Closed-form bounds for a C₂₁H₁₅ radical with four hexagons in the Hubbard model

The molecule is C₂₁H₁₅, with the SMILES [CH](c1ccccc1)c1ccc2c(ccc3ccccc32)c1. Its 21 carbons, numbered in that order, have one π orbital each, and the 24 bonds are 1–2–…–7, 8–9–…–20, 1–8, 2–7, 8–21, 11–20, 12–21 and 15–20. The Hamiltonian is H = −t Σ hᵢⱼ + U Σ nᵢ↑nᵢ↓, where hᵢⱼ = Σσ (c†ᵢσ cⱼσ + h.c.) hops along a bond. Here t = 1 and U = 4, so energies are in units of t.

We bracket E₀, the lowest energy of this finite lattice model with 21 π electrons, from the bond graph and its spectrum. Working figures are rounded, while bounds come from interval arithmetic.

Bounds are rounded outwards (lower ones down, upper ones up), and working figures to the nearest. Gaps and percentages come from the printed bounds, and a percentage after “at least” is rounded down.

The graph is bipartite, with the 11 atoms 1, 3, 5, 7, 9, 11, 13, 15, 17, 19 and 21 on one sublattice and 10 on the other, so by Lieb's theorem the ground state has spin 1/2. Its adjacency matrix A has one zero eigenvalue, and the others are ±x, where y = x² solves y¹⁰ − 24y⁹ + 243y⁸ − … + 259 = 0. So x = 2.4551, 2.1843, 1.9672, 1.5887, 1.4479, 1.1862, 1.1235, 1, 0.8212 and 0.6060. Dropping the repulsion gives E₀ ≥ −2Σx ≥ −28.761.

Langer and Mattis's bound splits H − 21 by spin, into two copies of Tσ + Σsᵢ(nᵢσ − ½), where Tσ is one spin's hopping and sᵢ = 2nᵢ,−σ − 1 = ±1 is conserved. With s the diagonal matrix of those signs, each is at least −½tr√(A² + 1 − (As + sA)). Changing sign on one sublattice reverses only the last term, so by concavity it can be dropped:
E₀ ≥ 21 − tr√(A² + 1) ≈ 21 − 2(2.6509 + 2.4023 + 2.2068 + 1.8772 + 1.7597 + 1.5515 + 1.5041 + 1.4142 + 1.2940 + 1.1693) − 1 = −15.6600, and the certified bound is E₀ ≥ −15.660.

Counting closed walks avoids the eigenvalues. From tr A² = 48, Jensen's inequality gives E₀ ≥ 21 − 21√(16/7 + 1) ≥ −17.066. The graph has 24 bonds, 33 two-bond paths, 45 three-bond paths, six three-armed stars and four 6-cycles, so tr A⁴ = 2×24 + 4×33 = 180 and tr A⁶ = 2×24 + 12×33 + 6×45 + 12×6 + 12×4 = 834. The Gauss rule with these moments of y = x² has nodes at the roots of 82y² − 493y + 424, 1.0399 and 4.9723, with weights 14.3471 and 6.6529. It can only overestimate √(y + 1), whose fourth derivative is negative, so E₀ ≥ −15.750, which recovers 94% of the 1.406 that Jensen lost.

For upper bounds, let the two spins fill the negative levels of −A with opposite staggered potentials ±Δ. At Δ = 1.5, with ω = √(x² + Δ²), each eigenvalue ±x contributes −x²/ω to the hopping energy and Δ/ω to the total staggered moment.

x | eigenvalues | ω | x²/ω | Δ/ω
2.4551 | 2 | 2.8771 | 2.0950 | 0.5214
2.1843 | 2 | 2.6497 | 1.8006 | 0.5661
1.9672 | 2 | 2.4738 | 1.5643 | 0.6064
1.5887 | 2 | 2.1849 | 1.1552 | 0.6865
1.4479 | 2 | 2.0848 | 1.0056 | 0.7195
1.1862 | 2 | 1.9123 | 0.7358 | 0.7844
1.1235 | 2 | 1.8741 | 0.6735 | 0.8004
1.0000 | 2 | 1.8028 | 0.5547 | 0.8320
0.8212 | 2 | 1.7101 | 0.3943 | 0.8771
0.6060 | 2 | 1.6178 | 0.2270 | 0.9272
0.0000 | 1 | 1.5000 | 0.0000 | 1.0000

The hopping energy is −20.4120, and the moment per atom is m = 0.74486. Each atom's double occupancy is (1 − mᵢ²)/4, and uneven moments only lower the total, so this spin-density wave's repulsion is at most 21(1 − m²) ≈ 9.3489, and E₀ ≤ −11.063. A self-consistent unrestricted determinant reaches −11.093, with |n↑ − n↓| = 0.79 (1), 0.78 (21), 0.77 (3, 7, 9, 13, 14, 16), 0.76 (4, 5, 6, 10, 17, 18, 19), 0.68 (11, 20) and 0.67 (2, 8, 12, 15) on the atoms in brackets.

A product of singlets puts the six-electron ground state on the hexagons {2, 3, 4, 5, 6, 7}, {8, 9, 10, 11, 12, 21} and {15, 16, 17, 18, 19, 20} (at most −3.6687 each) and the two-electron one on 13–14 (2 − √8 = −0.8284), and leaves one electron on atom 1. The other five bonds average to zero, so E₀ ≤ −11.834.

With the product of singlets, −15.660 ≤ E₀ ≤ −11.834, a gap of 32% of that state's binding energy from separate atoms. A matrix-product state of bond dimension 200 reaches −13.512, so at least 43% of that gap is on the upper side. Redoing the closed-form constructions at other U gives:

U | E₀ ≥ | ≤ spin-density wave | ≤ product of singlets | gap to the best of these
0.5 | −26.390 | −26.141 | −23.591 | 0.95%
1 | −24.270 | −23.529 | −21.364 | 3.1%
2 | −20.712 | −18.368 | −17.464 | 13%
8 | −10.129 | −5.868 | −6.616 | 53%
16 | −5.692 | −2.982 | −3.427 | 66%